TM gap above band 2 of a hexagonal photonic crystal of round rods, with plane group p6mm

Light in the plane of an infinite crystal obeys −∇²E = (2πν)² εE, for the field perpendicular to the plane, where ν is 1 over the vacuum wavelength. The cell is spanned by two unit vectors 120° apart. With centres in fractional coordinates, ε = 9 in discs of radius 0.12 centred at (1/3, 2/3) and (2/3, 1/3); and ε = 1 elsewhere. Bound max ν₂(k) and min ν₃(k) over the Brillouin zone.

Bounds, including that on |k|, are rounded outwards (lower ones down, upper ones up). So are the percentages that bound gap/midgap, which come from the printed bounds on ν.

Wave vectors are listed in the reciprocal basis, so exp(2πi G·r) is periodic for integers G = (h, j), and |G|² = (4/3)[h² + hj + j²]. The discs fill f = 2×π×0.12²/(√3/2) ≈ 0.1045 of the cell. So ε has mean 1.836 and Fourier coefficients 8 × f F S, where F = 2J₁(x)/x at x = 2π|G| × radius, and S is the mean of exp(−2πi G·r) over the centres. These are the first few, with each entry calculated from unrounded values:

G | G² | x | F | S | coefficient
(1, 0) | 4/3 | 0.87 | 0.908 | −0.5 | −0.380
(1, 1) | 4 | 1.51 | 0.741 | 1 | 0.620
(2, 0) | 16/3 | 1.74 | 0.666 | −0.5 | −0.278
(2, 1) | 28/3 | 2.30 | 0.468 | −0.5 | −0.196
(3, 0) | 12 | 2.61 | 0.358 | 1 | 0.299
(2, 2) | 16 | 3.02 | 0.221 | 1 | 0.185
(3, 1) | 52/3 | 3.14 | 0.182 | −0.5 | −0.076

Write [g] for a function's matrix in the kept plane waves. Ritz's method, with [ε], gives upper bounds. By Cauchy–Schwarz, multiplication by a positive g is at least the operator that is [1/g]⁻¹ on those waves and 0 on the rest. Apply that to g = c − ε, with a constant c > 9. The omitted waves then decouple and see ε = c. So replacing [ε] by c − [1/g]⁻¹ gives lower bounds, so long as each omitted wave has |k + G|² ≥ cν².

For example, at k = (1/2, 0) keep the two waves with |k + G|² = 1/3, the next having 1. The better standing wave puts 0.1045 + 0.0474 of its square in the discs, so ν₁² ≤ (1/3)/(0.1519×9 + 0.8481×1), or ν₁ ≤ 0.388. For ν = 0.286, c ≈ 12.23, and the replacement's larger eigenvalue is c − 1/(0.1519×0.30960 + 0.8481×0.089047) ≈ 4.070, at most |k|²/ν² ≈ 4.075. So ν₁ ≥ 0.286 there.

Symmetry and time reversal leave 1/12 of the zone, a triangle with corners Γ = (0, 0), M = (1/2, 0) and K = (1/3, 1/3). There |k| ≤ 0.667, so c = (least omitted |G| − 0.667)²/0.87², rounded down, serves up to ν = 0.87. Where a coarse search puts the edges:

waves | next G² | c | ν₂ at Γ | ν₃ at K | time
13 | 16/3 | 3.56 | ≤ 0.570, no lower bound | ≤ 0.640, no lower bound | 4 ms
43 | 52/3 | 16.1 | [0.512, 0.534] | [0.619, 0.636] | 10 ms
121 | 48 | 51.7 | [0.5287, 0.5320] | [0.6317, 0.6334] | 34 ms
349 | 388/3 | 151 | [0.53107, 0.53167] | [0.63288, 0.63317] | 0.3 s

With 349 waves, the symmetry points and corners have:

k | vacuum ν² | ν₂ | ν₃
Γ | 0, 4/3 (×6) | [0.531, 0.532] | [0.814, 0.815]
M | 1/3 (×2), 1 (×2) | [0.421, 0.422] | [0.688, 0.689]
K | 4/9 (×3) | [0.410, 0.412] | [0.632, 0.634]

The quadratic form is convex in k. So on a triangle, the top Ritz value in the centre's two lowest states is greatest at a corner, and bounds ν₂ from above. Five triangles give ν₂ ≤ 0.5369:

corners | its ν there
Γ, (1/8, 0), (1/12, 1/12) | 0.5369, 0.5263, 0.5251
(1/12, 1/12), (1/4, 0), (1/6, 1/6) | 0.5272, 0.5082, 0.4996
(1/8, 0), (1/4, 0), (1/12, 1/12) | 0.5263, 0.5086, 0.5253
(1/6, 1/6), M, K | 0.5169, 0.4400, 0.4448
(1/4, 0), M, (1/6, 1/6) | 0.5096, 0.4381, 0.5099

For ν₃, take the lower-bound form, replace it by its tangent in k at the centre, and add a large penalty, of rank two, on its own two lowest states there. The least eigenvalue is then at most ν₃², and concave in k, so it's least at a corner. Five triangles give ν₃ ≥ 0.6025:

corners | its ν there
Γ, M, (1/6, 1/6) | 0.7755, 0.6025, 0.7175
(1/6, 1/6), (1/3, 1/12), (1/4, 1/4) | 0.7185, 0.6889, 0.6544
(1/4, 1/4), (1/3, 1/12), K | 0.6584, 0.6804, 0.6054
(1/3, 1/12), (5/12, 1/6), K | 0.6791, 0.6560, 0.6038
(1/3, 1/12), M, (5/12, 1/6) | 0.6878, 0.6823, 0.6523

Now bisect the worst cell repeatedly, each half keeping its parent's bound if that is better.

triangles | max ν₂ ≤ | min ν₃ ≥ | gap/midgap ≥ | time
1 + 1 | 0.6120 | 0.5453 | not proved | 0.1 s
5 + 5 | 0.5369 | 0.6025 | 11.5% | 0.6 s
20 + 20 | 0.5317 | 0.6326 | 17.3% | 2.5 s
20 + 80 | 0.5317 | 0.6328 | 17.3% | 7.8 s

So 0.5317 < ν < 0.6328 has no TM mode. Conversely ν₂ ≥ 0.53107 at Γ and ν₃ ≤ 0.63317 at K, which encloses both edges and limits the ratio to 17.6%. Before rounding, the cutoff's uncertainty in those two levels makes up nearly all of the enclosures' combined width. Those two Ritz states hold 91% and 15% of their electric energy where ε = 9.

TE modes fill this gap: band 1 runs from 0 at Γ to above 0.574 at K and band 2 runs from below 0.548 at M to above 0.869 at Γ.

With 151 waves and other sizes:

radius | max ν₂ | min ν₃
0.105 | [0.565, 0.572] | [0.646, 0.648]
0.115 | [0.539, 0.545] | [0.637, 0.639]
0.125 | [0.517, 0.521] | [0.624, 0.628]
0.135 | [0.497, 0.501] | [0.610, 0.613]

Raising ε anywhere lowers every frequency, so 0.572 < ν < 0.61 stays free of TM modes even if each radius errs independently by up to 0.015.